A sum of squares for two coupled anharmonic coordinates

(a) A particle in two dimensions has H = −∇² + V with V = 9x⁴ + y⁴/4 − xy (ħ²/2m = 1). E₀ is its lowest energy. Enclose E₀ between a sum of squares and a Gaussian.
(b) As in (a), with V = 9x⁴ + y⁴/2 − xy.
(c) As in (a), with V = 9x⁴ + 4y⁴ − xy.

Bounds are rounded outwards (lower ones down, upper ones up). Gaps and percentages come from the rounded numbers as printed.

(a) For any real vector field W, H = ΣAᵢ†Aᵢ + U with Aᵢ = ∂ᵢ + Wᵢ and U = V + div W − |W|². So E₀ ≥ min U.

W = (x/2, y/2) has div W = 1 and |W|² = x²/4 + y²/4, so
  U = 9x⁴ + y⁴/4 − x²/4 − xy − y²/4 + 1
    = 9(x² − y²/9 − 1/72)² + (5/36)(y² − 1)² + 2(xy − 1/4)² + 47/64
and E₀ ≥ 47/64 > 0.73.

W = (2x, y/2) has div W = 5/2 and |W|² = 4x² + y²/4, so
  U = 9x⁴ + y⁴/4 − 4x² − xy − y²/4 + 5/2
    = 9(x² − y²/18 − 2/9)² + (2/9)(y² − 17/16)² + (xy − 1/2)² + 199/128
and E₀ ≥ 199/128 > 1.55.

W = (7x/3 − y/6, 2y/3 − x/6) has div W = 3 and |W|² = 197x²/36 − xy + 17y²/36, so
  U = 9x⁴ + y⁴/4 − 197x²/36 − 17y²/36 + 3
    = 9(x² − y²/144 − 197/648)² + (575/2304)(y² − 46/45)² + x²y²/8 + 103/54
and E₀ ≥ 103/54 > 1.90.

Upper bound. Let ψ² be Gaussian with covariance C = [[α, κ], [κ, β]] and mean 0, so that its kinetic energy is tr C⁻¹/4. Here ⟨V⟩ = 27α² + 3β²/4 − κ. With α = 1/6, β = 1/2 and κ = 0, E₀ ≤ (3/2 + 1/2) + (3/4 + 3/16) = 47/16 < 2.94.

So 1.90 ≤ E₀ ≤ 2.94, a gap of 35% of the zero-point energy (2.94). Numerically (uncertified) E₀ ≈ 2.860. On the same scale the lower bounds 0.73, 1.55 and 1.90 miss it by 72%, 45% and 33%, and the upper by 2.7%.

(b) W = (x, y) has div W = 2 and |W|² = x² + y², so
  U = 9x⁴ + y⁴/2 − x² − xy − y² + 2
    = 9(x² − y²/18 − 1/18)² + (17/36)(y² − 19/17)² + (xy − 1/2)² + 77/68
and E₀ ≥ 77/68 > 1.13.

W = (2x, y/2) has div W = 5/2 and |W|² = 4x² + y²/4, so
  U = 9x⁴ + y⁴/2 − 4x² − xy − y²/4 + 5/2
    = 9(x² − y²/18 − 2/9)² + (17/36)(y² − 1/2)² + (xy − 1/2)² + 27/16
and E₀ ≥ 27/16 > 1.68.

W = (7x/3 − y/6, 2y/3 − x/6) has div W = 3 and |W|² = 197x²/36 − xy + 17y²/36, so
  U = 9x⁴ + y⁴/2 − 197x²/36 − 17y²/36 + 3
    = 9(x² − y²/72 − 197/648)² + (287/576)(y² − 203/369)² + x²y²/4 + 8933/4428
and E₀ ≥ 8933/4428 > 2.01.

Upper bound. Here ⟨V⟩ = 27α² + 3β²/2 − κ. With α = 1/6, β = 1/2 and κ = 0, E₀ ≤ (3/2 + 1/2) + (3/4 + 3/8) = 25/8 < 3.13.

So 2.01 ≤ E₀ ≤ 3.13, a gap of 36% of the zero-point energy (3.10). Numerically (uncertified) E₀ ≈ 3.037. On the same scale the lower bounds 1.13, 1.68 and 2.01 miss it by 62%, 44% and 33%, and the upper by 3.0%.

(c) W = (3x/2, 3y/2) has div W = 3 and |W|² = 9x²/4 + 9y²/4, so
  U = 9x⁴ + 4y⁴ − 9x²/4 − xy − 9y²/4 + 3
    = 9(x² − y²/18 − 1/8)² + (143/36)(y² − 171/572)² + (xy − 1/2)² + 2579/1144
and E₀ ≥ 2579/1144 > 2.25.

W = (2x − y/6, 5y/3 − x/6) has div W = 11/3 and |W|² = 145x²/36 − 11xy/9 + 101y²/36, so
  U = 9x⁴ + 4y⁴ − 145x²/36 + 2xy/9 − 101y²/36 + 11/3
    = 9(x² − y²/18 − 145/648)² + (143/36)(y² − 151/396)² + (xy + 1/9)² + 18719/7128
and E₀ ≥ 18719/7128 > 2.62.

Upper bound. Here ⟨V⟩ = 27α² + 12β² − κ. With α = 1/6, β = 1/4 and κ = 1/150, E₀ ≤ (5625/3746 + 1875/1873) + (3/4 + 3/4 − 1/150) < 4.00.

So 2.62 ≤ E₀ ≤ 4.00, a gap of 35% of the zero-point energy (3.91). Numerically (uncertified) E₀ ≈ 3.885. On the same scale the lower bounds 2.25 and 2.62 miss it by 42% and 32%, and the upper by 2.9%.